The equation of state of the mass-imbalanced Hubbard model on the two-leg ladder with flux π

Spin-½ electrons move on an infinite one-dimensional lattice with sites A and B in each cell. Each cell's bonds, with the far end's cell offset in brackets, are of two types:
  α: A–A(1), with t↑ = 1, t↓ = 0.2; B–B(1), with t↑ = −1, t↓ = −0.2
  β (rungs): A–B, with t↑ = 0.5, t↓ = 0.1
Each site has three bonds.

  H = Σ_bonds [−t↑ T↑_ij − t↓ T↓_ij] + Σ_sites U d_i,

with T↑_ij = c†_i↑ c_j↑ + h.c., T↓_ij = c†_i↓ c_j↓ + h.c., n_i = n_i↑ + n_i↓ and d_i = n_i↑ n_i↓. Here U = 10. Let e(n) be the ground-state energy per site at n electrons per site. What do bounds on it prove about the chemical potential, the charge gap at n = 1 and phase separation?

Bounds are rounded outwards (lower ones down, upper ones up), and the lines' intercepts down; a tiny safety margin can shift even round values. Percentages come from the printed numbers.

Lower bounds come from Anderson's argument. In a symmetry-averaged state equivalent terms have equal means, so one cell of H − μ Σ n_i has the same mean as any cluster operator h with the same total coefficient for each type of term. That mean is at least the lowest level of h over all particle numbers. All sites are equivalent. Symmetries may change signs of c, so within a type a hopping on a bond of opposite t counts with a minus sign. The coefficients are optimized on the sites A0 A1 B1 A2, and then on A0 B0 A1 B1 A2 B2 A3, there with T_ij and S_i·S_j allowed on further pairs (T_ij = Σ_σ (c†_iσ c_jσ + h.c.) and S_i the spin at i), in 8 s a point. Sites are named by position, so B1 is site B of cell 1. Upper bounds are from matrix-product states of bond dimension up to 56. The gap between the two is given relative to the energy that the upper bound gains over uncorrelated sites, filled at random so as to minimize just the on-site terms.

At n = 1, with sites numbered from 1 as listed, the coefficients on four sites, at μ = 5, round to
  h = −0.4(T↓_12 + T↓_24)/2 − 0.1 T↓_23 − 2(T↑_12 + T↑_24)/2 − 0.5 T↑_23 + 1.577(d_1 + d_4)/2 + 18.429 d_2 − 0.006 d_3 − 0.788(n_1 + n_4)/2 − 9.215 n_2 + 0.003 n_3.
With 0, 1, 2, … electrons the lowest levels are about 0.00, −9.46, −9.93, −10.275, −10.275, −10.275, −9.93, −9.46, 0.00. The proved minimum gives e ≥ [−10.2751 + 5 × 2]/2 ≥ −0.138.

The table's other lower bounds, including all those on 7 sites, come from separate certificates that are not shown. Unless stated otherwise, what follows uses the better lower bound in each row. Each certificate holds at every density, as a line of slope μ below e(n).
n | lower bound, 4 sites | lower bound, 7 sites | upper bound | uncorrelated sites | gap | the better bound's line
1/6 | −0.417 | −0.344 | −0.328 | 0 | 4.9% | −0.001 − 2.062n
1/4 | −0.626 | −0.516 | −0.347 | 0 | 49% | −0.023 − 1.973n
1/3 | −0.708 | −0.624 | −0.576 | 0 | 8.3% | −0.236 − 1.165n
1/2 | −0.751 | −0.751 | −0.701 | 0 | 7.1% | −0.751
2/3 | −0.708 | −0.630 | −0.576 | 0 | 9.4% | −1.395 + 1.147n
3/4 | −0.626 | −0.524 | −0.394 | 0 | 33% | −1.573 + 1.398n
1 | −0.138 | −0.126 | −0.120 | 0 | 5.0% | −5.126 + 5n
7/6 | 1.185 | 1.262 | 1.351 | 1.667 | 28% | −8.727 + 8.562n
5/4 | 1.874 | 1.976 | 2.106 | 2.500 | 33% | −8.777 + 8.602n
Exactly, e(0) = 0 and e(2) = 10.

Since e is convex, its slopes on either side of n lie between those of any chords to a lower and a higher density. The best chords give:
  n = 1/6: μ ≥ (−0.344 − 0)/(1/6) ≥ −2.07 and μ ≤ (−0.576 + 0.344)/(1/6) ≤ −1.39
  n = 1/4: μ ≥ (−0.516 − 0)/0.25 ≥ −2.07 and μ ≤ (−0.701 + 0.516)/0.25 ≤ −0.74
  n = 1/3: μ ≥ (−0.624 + 0.328)/(1/6) ≥ −1.78 and μ ≤ (−0.701 + 0.624)/(1/6) ≤ −0.46
  n = 1/2: μ ≥ (−0.751 + 0.576)/(1/6) ≥ −1.05 and μ ≤ (−0.576 + 0.751)/(1/6) ≤ 1.05
  n = 2/3: μ ≥ (−0.630 + 0.701)/(1/6) ≥ 0.42 and μ ≤ (−0.120 + 0.630)/(1/3) ≤ 1.53
  n = 3/4: μ ≥ (−0.524 + 0.701)/0.25 ≥ 0.70 and μ ≤ (−0.120 + 0.524)/0.25 ≤ 1.62
  n = 1: μ ≥ (−0.126 + 0.576)/(1/3) ≥ 1.35 and μ ≤ (1.351 + 0.126)/(1/6) ≤ 8.87
  n = 7/6: μ ≥ (1.262 + 0.120)/(1/6) ≥ 8.29 and μ ≤ (2.106 − 1.262)/(1/12) ≤ 10.13
  n = 5/4: μ ≥ (1.976 + 0.120)/0.25 ≥ 8.38 and μ ≤ (10 − 1.976)/0.75 ≤ 10.70
The charge gap at n = 1, the jump of the slope, is at most 8.87 − 1.35 = 7.52. Chords cannot show that it is positive.

If two densities coexist, e is linear between them. That rules out these pairs, and any that enclose them:
  0 and 1/3: mixed with weights 1/2 and 1/2, they have energy at least −0.312, but e(1/6) ≤ −0.328;
  1/6 and 1/2: mixed with weights 1/2 and 1/2, they have energy at least −0.548, but e(1/3) ≤ −0.576;
  1/3 and 2/3: mixed with weights 1/2 and 1/2, they have energy at least −0.627, but e(1/2) ≤ −0.701;
  1/2 and 1: mixed with weights 2/3 and 1/3, they have energy at least −0.543, but e(2/3) ≤ −0.576;
  3/4 and 7/6: mixed with weights 2/5 and 3/5, they have energy at least 0.547, but e(1) ≤ −0.120;
  7/6 and 2: mixed with weights 9/10 and 1/10, they have energy at least 2.135, but e(5/4) ≤ 2.106.

At a given μ the density minimizes e − μn. A line a + sn and a trial value Φ of e − μn then require a + (s − μ)n ≤ Φ.
  At μ = 0 the state with n = 1/2 reaches −0.701, so n ≥ (−0.701 + 0.236)/(−1.165) ≥ 0.39 and n ≤ (−0.701 + 1.395)/1.147 ≤ 0.61.
  At μ = 2 the state with n = 1 reaches −2.120, so n ≥ (−2.120 + 1.573)/(1.398 − 2) ≥ 0.90 and n ≤ (−2.120 + 5.126)/(5 − 2) ≤ 1.01.
  At μ = 4.5 the state with n = 1 reaches −4.620, so n ≥ (−4.620 + 1.573)/(1.398 − 4.5) ≥ 0.98 and n ≤ (−4.620 + 8.727)/(8.562 − 4.5) ≤ 1.02.
  At μ = 6.5 the state with n = 1 reaches −6.620, so n ≥ (−6.620 + 5.126)/(5 − 6.5) ≥ 0.99 and n ≤ (−6.620 + 8.727)/(8.562 − 6.5) ≤ 1.03.